Onsager's bound for Bk

In atomic units and in the continuum, 97 electrons around a fixed charge 97 have H = Σ (pᵢ²/2 − 97/rᵢ) + Σ 1/rᵢⱼ, with 4656 pairs. Bound the lowest energy E.

Final and intermediate bounds are rounded outwards (lower ones down, upper ones up), with their coefficients rounded in the safe direction. Gaps and percentages come from the printed numbers.

1. Bare shells. The repulsion is positive and can be dropped. The levels −9409/(2n²), with 2n² places each, fill as 2, 8, 18, 32, 37, so E ≥ −(9409/2)·(2 + 8/4 + 18/9 + 32/16 + 37/25) ≥ −44600.

2. Screened shells. Let v = δ/(e^(δr) − 1). Lowering the centrifugal 1/r² to v² + δv makes −97v solvable (Eckart), with levels −(97/n − nδ/2)²/2 for all ℓ < n. Once n²δ ≥ 194 a level counts as 0, which is higher. Their filled sum is at least
S = −(97 − δ/2)² − 4(97/2 − δ)² − 9(97/3 − 3δ/2)² − 16(97/4 − 2δ)² = −37636 + 2910δ − 177δ²/2, if δ ≥ 7.76, which unbinds n = 5 and leaves 37 of the 97 at zero energy.
A cloud with potential Q(1/r − v) turns p²/2 − 97/r into Q/97 of the screened operator plus 1 − Q/97 of the bare one, and each is filled separately.

3. Onsager's inequality. The kernel (1 − e^(−μr))/r < 1/r is positive definite, and completing its square about a potential u(r)/r with u(0) = 0 gives Σ 1/rᵢⱼ ≥ Σ u(rᵢ)/rᵢ − ½∫(u′² + u″²/μ²)dr − 97μ/2. For u = Q(1 − rv) the integral term is Q²(δ + δ³/(5μ²))(15 − π²)/36, and (15 − π²)/36 < 1/7. The best μ/δ is near (4Q²/3395)^(1/3). The rows show the best Q from a scan of integers, and a few others.
Q = 48, μ = 1.4δ: E ≥ (48/97)S − (49/97)·44600 − (2304/7 + 2304/(35·1.4²) + 97·1.4/2)δ ≥ −41160 + 1009δ − 43.80δ², at least −35360 for δ = 12.
Q = 72, μ = 1.8δ: E ≥ (72/97)S − (25/97)·44600 − (5184/7 + 5184/(35·1.8²) + 97·1.8/2)δ ≥ −39440 + 1286δ − 65.70δ², at least −33150 for δ = 9.8.
Q = 97, μ = 2.2δ: E ≥ S − (9409/7 + 9409/(35·2.2²) + 97·2.2/2)δ ≥ −37640 + 1403δ − 88.5δ², at least −32080 for δ = 7.9.

4. A trial state. For this bound, take the filling 1s² 2p⁶ 2s² 3d¹⁰ 3s² 3p⁶ 4f¹⁴ 4s² 4p⁶ 4d¹⁰ 5g¹⁸ 5s² 5p⁶ 5d¹⁰ 5f¹, which needn't be the atom's own. Average over determinants and drop exchange. By Newton's theorem each pair repels by at most ⟨1/r⟩ of its later member, so each subshell sees a point charge Z* and can be hydrogenic. Within a nodeless one there is a further factor 1 − C(4n, 2n)/16ⁿ, at most 5/8 for 1s, 0.73 for 2p, 0.78 for 3d, 0.81 for 4f and 0.83 for 5g. Some combination of hydrogenic 4f and 5f is orthogonal to the 4f already chosen, and serves as 5f with energy at most −Z*²/50; likewise for 2s, 3s, 3p, 4s, 4p, 4d, 5s, 5p and 5d.
1s²: Z* = 97 − 5/16 = 96.6875, energy −2·96.6875²/2 ≤ −9348
2p⁶: Z* = 97 − 2 − 2.5·0.73 = 93.175, energy −6·93.175²/8 ≤ −6511
2s²: Z* = 97 − 8 − 0.5 = 88.5, energy −2·88.5²/8 ≤ −1958
3d¹⁰: Z* = 97 − 10 − 4.5·0.78 = 83.49, energy −10·83.49²/18 ≤ −3872
3s²: Z* = 97 − 20 − 0.5 = 76.5, energy −2·76.5²/18 ≤ −650
3p⁶: Z* = 97 − 22 − 2.5 = 72.5, energy −6·72.5²/18 ≤ −1752
4f¹⁴: Z* = 97 − 28 − 6.5·0.81 = 63.735, energy −14·63.735²/32 ≤ −1777
4s²: Z* = 97 − 42 − 0.5 = 54.5, energy −2·54.5²/32 ≤ −185
4p⁶: Z* = 97 − 44 − 2.5 = 50.5, energy −6·50.5²/32 ≤ −478
4d¹⁰: Z* = 97 − 50 − 4.5 = 42.5, energy −10·42.5²/32 ≤ −564
5g¹⁸: Z* = 97 − 60 − 8.5·0.83 = 29.945, energy −18·29.945²/50 ≤ −322
5s²: Z* = 97 − 78 − 0.5 = 18.5, energy −2·18.5²/50 ≤ −13
5p⁶: Z* = 97 − 80 − 2.5 = 14.5, energy −6·14.5²/50 ≤ −25
5d¹⁰: Z* = 97 − 86 − 4.5 = 6.5, energy −10·6.5²/50 ≤ −8.4
5f¹: Z* = 97 − 96 = 1, energy −1²/50 = −0.02
The sum is −27463.42, and rounding up, E ≤ −27460.

Result: −32080 ≤ E ≤ −27460. Relative to the trial state's total binding, 27460, the gaps are 62.4% (no repulsion) and 16.8% (Onsager). Screening with Q = 97 closes 73.0% of the first gap.

Uncertified slack: at Q = 97 and δ = 7.9 the true one-particle levels are 1s² −4329, 2s² −824, 2p⁶ −819, 3s² −210, 3p⁶ −205, 3d¹⁰ −195, 4s² −36, 4p⁶ −32, 4d¹⁰ −23, 4f¹⁴ −9.7, with 37 left near zero. They sum to about −19450, against S ≈ −20170, so step 2 loses 720. A numerical mean field with exchange gives −29100, which is 1640 below the trial bound. That leaves 2260 of the gap 4620 to Onsager's step and that estimate's own error.